Ground-state phase diagram of the hard-core lattice gas on the triangular lattice

The infinite triangular lattice consists of the integer points (x, y), with metric R² = x² + xy + y². Each site has an occupation n = 0 or 1, and H = Σ V nᵢnⱼ − Σ μ nᵢ, counting each pair once, with couplings labelled by symmetry class. No two particles may form a pair of class 1, 2 or 3.

class | R² | example | pairs per site
1 | 1 | (0,0) to (1,0) | 3
2 | 3 | (0,0) to (1,1) | 3
3 | 4 | (0,0) to (2,0) | 3
4 | 7 | (0,0) to (2,1) | 6
5 | 9 | (0,0) to (3,0) | 3

Bound the ground-state energy per site, E₀, for all real V₄, V₅ and μ.

With spatial averages θ = ⟨n⟩ and P = ⟨nᵢnⱼ⟩, the energy per site is E = −μθ + 6V₄P₄ + 3V₅P₅. An inequality that holds in every state of a small cluster can be averaged over all the cluster's symmetry images. That makes it a linear constraint on these moments in any configuration, periodic or not. Below, a, b, c, … are the values on a cluster's sites, in order, and brackets give the classes of their pairs.

On the 4-site cluster a (1,−1), b (0,0), c (3,0), d (0,1) [ab, ad, bd excluded; ac, cd in class 4; bc in 5], the integer N = a+b−c+d has ⟨N⟩ = 2θ and ⟨N²⟩ = 4θ − 4P₄ − 2P₅, so N(N−1) ≥ 0 gives L₁ = θ − 2P₄ − P₅ ≥ 0.
On the 10-site cluster a (1,−1), b (2,−1), c (0,0), d (1,0), e (2,0), f (0,1), g (1,1), k (2,1), l (0,2), m (1,2) [ab, ac, ad, ae, af, ag, bc, bd, be, bf, bg, bk, cd, ce, cf, cg, cl, de, df, dg, dk, dl, dm, ef, eg, ek, el, em, fg, fk, fl, fm, gk, gl, gm, kl, km, lm excluded; ak, al, bl, bm, ck, cm in 4; am in 5], N = a+b+c+d+e+f+g+k+l+m has ⟨N⟩ = 10θ and ⟨N²⟩ = 10θ + 12P₄ + 2P₅, so (N−1)(N−2) ≥ 0 gives L₂ = 1 − 10θ + 6P₄ + P₅ ≥ 0.
On a (0,−1), b (1,−1), c (2,−1), d (−1,0), e (0,0), f (1,0), g (2,0), k (−1,1), l (0,1), m (1,1), o (−1,2), p (0,2) [51 pairs excluded; ag, am, ao, bo, bp, cd, ck, cp, dm, dp, gk, go in 4; ap, co, dg in 5], N = a+b+c+d+e+f+g+k+l+m+o+p has ⟨N⟩ = 12θ and ⟨N²⟩ = 12θ + 24P₄ + 6P₅, so (N−1)(N−2) ≥ 0 gives L₃ = 1 − 12θ + 12P₄ + 3P₅ ≥ 0.

These, with the obvious P₄ ≥ 0 and P₅ ≥ 0, enclose a polytope with 5 vertices. As E is linear, its least value at a vertex bounds E₀ from below.

vertex | k with Lₖ = 0 | θ | P₄ | P₅ | E
I | 1 | 0 | 0 | 0 | 0
II | 1, 2 | 1/7 | 1/14 | 0 | (3V₄ − μ)/7
III | 2, 3 | 1/8 | 1/24 | 0 | (2V₄ − μ)/8
IV | 1, 2, 3 | 1/9 | 0 | 1/9 | (3V₅ − μ)/9
V | 3 | 1/12 | 0 | 0 | −μ/12

Periodic structures realize these:
I: the empty lattice.
II: particles only where 2x − y ≡ 0 mod 7 (7-site √7×√7 cell).
III: particles only where 2x − y ≡ 0 mod 8 (8-site cell).
IV: particles only at (0,0), with periods (3,0), (0,3) (9-site 3×3 cell).
V: particles only at (0,0), with periods (2,2), (−2,4) (12-site 2√3×2√3 cell).

As all 5 are realized, the bound is always exact. A realized vertex is a ground state wherever no adjacent vertex (in brackets) is lower:
I: 3V₄ ≥ μ (II), 3V₅ ≥ μ (IV), μ ≤ 0 (V).
II: μ ≥ 3V₄ (I), μ ≥ 10V₄ (III), 21V₅ + 2μ ≥ 27V₄ (IV).
III: 10V₄ ≥ μ (II), 24V₅ + μ ≥ 18V₄ (IV), μ ≥ 6V₄ (V).
IV: μ ≥ 3V₅ (I), 27V₄ ≥ 21V₅ + 2μ (II), 18V₄ ≥ 24V₅ + μ (III), μ ≥ 12V₅ (V).
V: μ ≥ 0 (I), 6V₄ ≥ μ (III), 12V₅ ≥ μ (IV).

The last table starts from the box in which each moment has its own range, and admits the Lₖ by cluster size. It counts the region's vertices and those that a structure realizes. The searches whose results were kept took 0.03 s, with candidate clusters and inequalities already listed.

inequalities | vertices | realized | relative volume
none | 8 | 1 | 8370
up to 4 sites | 4 | 1 | 698
up to 10 sites | 4 | 3 | 1.11
up to 12 sites | 5 | 5 | 1.00